Ground-state phase diagram of the 4-state Potts model on the edge-centred cubic lattice

The infinite edge-centred cubic lattice consists of the integer points (x, y, z) with no odd coordinate (type A) or one (type B), with metric R² = x² + y² + z². Each site has one of 4 colours s, and H = Σ J δ(sᵢ, sⱼ), counting each pair once, with couplings labelled by symmetry class.

class | R² | example | pairs per site
1 | 1 | (0,0,0) to (1,0,0), A–B | 3/2
2 | 2 | (1,0,0) to (0,1,0), B–B | 3
3 | 4 | (0,1,0) to (2,1,0), B–B, no site at its midpoint | 3/2

Bound the ground-state energy per site, E₀, for all real J₁, J₂ and J₃.

With spatial averages P = ⟨δ(sᵢ, sⱼ)⟩, the energy per site is E = (3/2)J₁P₁ + 3J₂P₂ + (3/2)J₃P₃. An inequality that holds in every state of a small cluster can be averaged over all the cluster's symmetry images. That makes it a linear constraint on these moments in any configuration, periodic or not. Below, a, b, c, … are the values on a cluster's sites, in order, and brackets give the classes of their pairs.

On the right triangle a (0,0,0), b (1,0,0), c (0,1,0) [ab, ac in class 1; bc in 2], weights −1, 1, 1 give ⟨Σ N²⟩ = 3 − 4P₁ + 2P₂ ≥ 1, or L₁ = 1 − 2P₁ + P₂ ≥ 0. Here N is the total weight of the sites of one colour, and 4 integers with a given sum have the least Σ N² when as equal as possible.
On the right triangle a (1,0,0), b (0,1,0), c (2,1,0) [ab, ac in 2; bc in 3], weights −1, 1, 1 give ⟨Σ N²⟩ = 3 − 4P₂ + 2P₃ ≥ 1, or L₂ = 1 − 2P₂ + P₃ ≥ 0.
On the tetrahedron a (0,0,0), b (1,0,0), c (0,1,0), d (0,0,1) [ab, ac, ad in 1; bc, bd, cd in 2], weights −1, 1, 1, 1 give ⟨Σ N²⟩ = 4 − 6P₁ + 6P₂ ≥ 1+1, or L₃ = 1 − 3P₁ + 3P₂ ≥ 0.

These, with the obvious P₁ ≥ 0, P₂ ≥ 0, P₃ ≥ 0 and 1 − P₃ ≥ 0, enclose a polytope with 10 vertices. As E is linear, its least value at a vertex bounds E₀ from below.

vertex | k with Lₖ = 0 | P₁ | P₂ | P₃ | E
I | 1, 2 | 1 | 1 | 1 | (3J₁ + 6J₂ + 3J₃)/2
II | 1, 3 | 2/3 | 1/3 | 1 | (2J₁ + 2J₂ + 3J₃)/2
III | 3 | 1/3 | 0 | 1 | (J₁ + 3J₃)/2
IV | 2 | 0 | 1 | 1 | (6J₂ + 3J₃)/2
V | – | 0 | 0 | 1 | 3J₃/2
VI | 2 | 0 | 1/2 | 0 | 3J₂/2
VII | 1, 2 | 3/4 | 1/2 | 0 | (9J₁ + 12J₂)/8
VIII | 1, 3 | 2/3 | 1/3 | 0 | J₁ + J₂
IX | 3 | 1/3 | 0 | 0 | J₁/2
X | – | 0 | 0 | 0 | 0

Periodic structures realize these:
I: colour 1 everywhere.
II: colour 1 where y ≡ 1 mod 2; otherwise colour 2 (4-site cell).
III: colour 1 at (1,0,0); colour 2 at (0,1,0); otherwise colour 3, with periods (2,0,0), (0,2,0), (0,0,2) (4-site cell).
IV: colour 1 on type A and colour 2 on type B.
V: colour 1 at (0,1,0); colour 2 at (0,0,0); colour 3 at (0,0,1); otherwise colour 4, with periods (2,0,0), (0,2,0), (0,0,2) (4-site cell).
VI: colour 1 where x − y − z ≡ 0 mod 4; colour 2 for 2; colour 3 for 3; otherwise colour 4 (8-site cell).
VII: colour 1 at (0,0,0), (1,0,0), (3,0,0), (0,1,0), (0,3,0), (0,0,1), (0,0,3); otherwise colour 2, with periods (2,2,2), (2,−2,2), (−2,2,2) (16-site cell).
VIII: colour 1 at (1,0,0), (3,0,0); colour 2 at (0,0,0), (0,1,0), (0,3,0), (0,0,1), (0,0,3); otherwise colour 3, with periods (2,2,2), (2,−2,2), (−2,2,2) (16-site cell).
IX: colour 1 at (0,0,0), (0,1,0), (0,3,0), (1,0,2), (3,0,2), (0,2,3), (0,0,5); colour 2 at (1,0,−2), (2,1,0), (0,0,1), (0,2,2), (1,2,2), (2,0,3), (0,1,4); colour 3 at (0,0,−2), (0,1,−2), (1,0,0), (2,0,0), (3,0,0), (0,2,1), (2,0,2), (2,1,2), (0,0,3); otherwise colour 4, with periods (4,0,0), (0,4,0), (2,2,4) (32-site cell).
X: colour 1 at (0,0,0), (2,1,0), (2,3,0), (0,2,1), (1,0,2), (3,0,2), (2,2,2), (0,2,3); colour 2 at (0,1,0), (2,2,0), (0,3,0), (2,0,1), (0,0,2), (1,2,2), (3,2,2), (2,0,3); colour 3 at (2,0,0), (1,2,0), (3,2,0), (0,0,1), (2,1,2), (0,2,2), (2,3,2), (0,0,3); otherwise colour 4, with periods (4,0,0), (0,4,0), (0,0,4) (32-site cell).

As all 10 are realized, the bound is always exact. A realized vertex is a ground state wherever no adjacent vertex (in brackets) is lower, for example:
IV: J₁ ≥ 0 (I), J₂ ≤ 0 (V), J₂ + J₃ ≤ 0 (VI).
V: J₁ ≥ 0 (III), J₂ ≥ 0 (IV), J₃ ≤ 0 (X).
VI: J₂ + J₃ ≥ 0 (IV), J₁ ≥ 0 (VII), J₂ ≤ 0 (X).
VII: J₁ + 4J₂ + 4J₃ ≥ 0 (I), J₁ ≤ 0 (VI), J₁ + 4J₂ ≤ 0 (VIII).
VIII: J₃ ≥ 0 (II), J₁ + 4J₂ ≥ 0 (VII), J₁ + 2J₂ ≤ 0 (IX).
IX: J₃ ≥ 0 (III), J₁ + 2J₂ ≥ 0 (VIII), J₁ ≤ 0 (X).
X: J₃ ≥ 0 (V), J₂ ≥ 0 (VI), J₁ ≥ 0 (IX).

The last table starts from the box in which each moment has its own range, and admits the Lₖ by cluster size. It counts the region's vertices and those that a structure realizes. The searches whose results were kept took 0.1 s, with candidate clusters and inequalities already listed.

inequalities | vertices | realized | relative volume
none | 8 | 4 | 2.03
up to 3 sites | 8 | 6 | 1.06
up to 4 sites | 10 | 10 | 1.00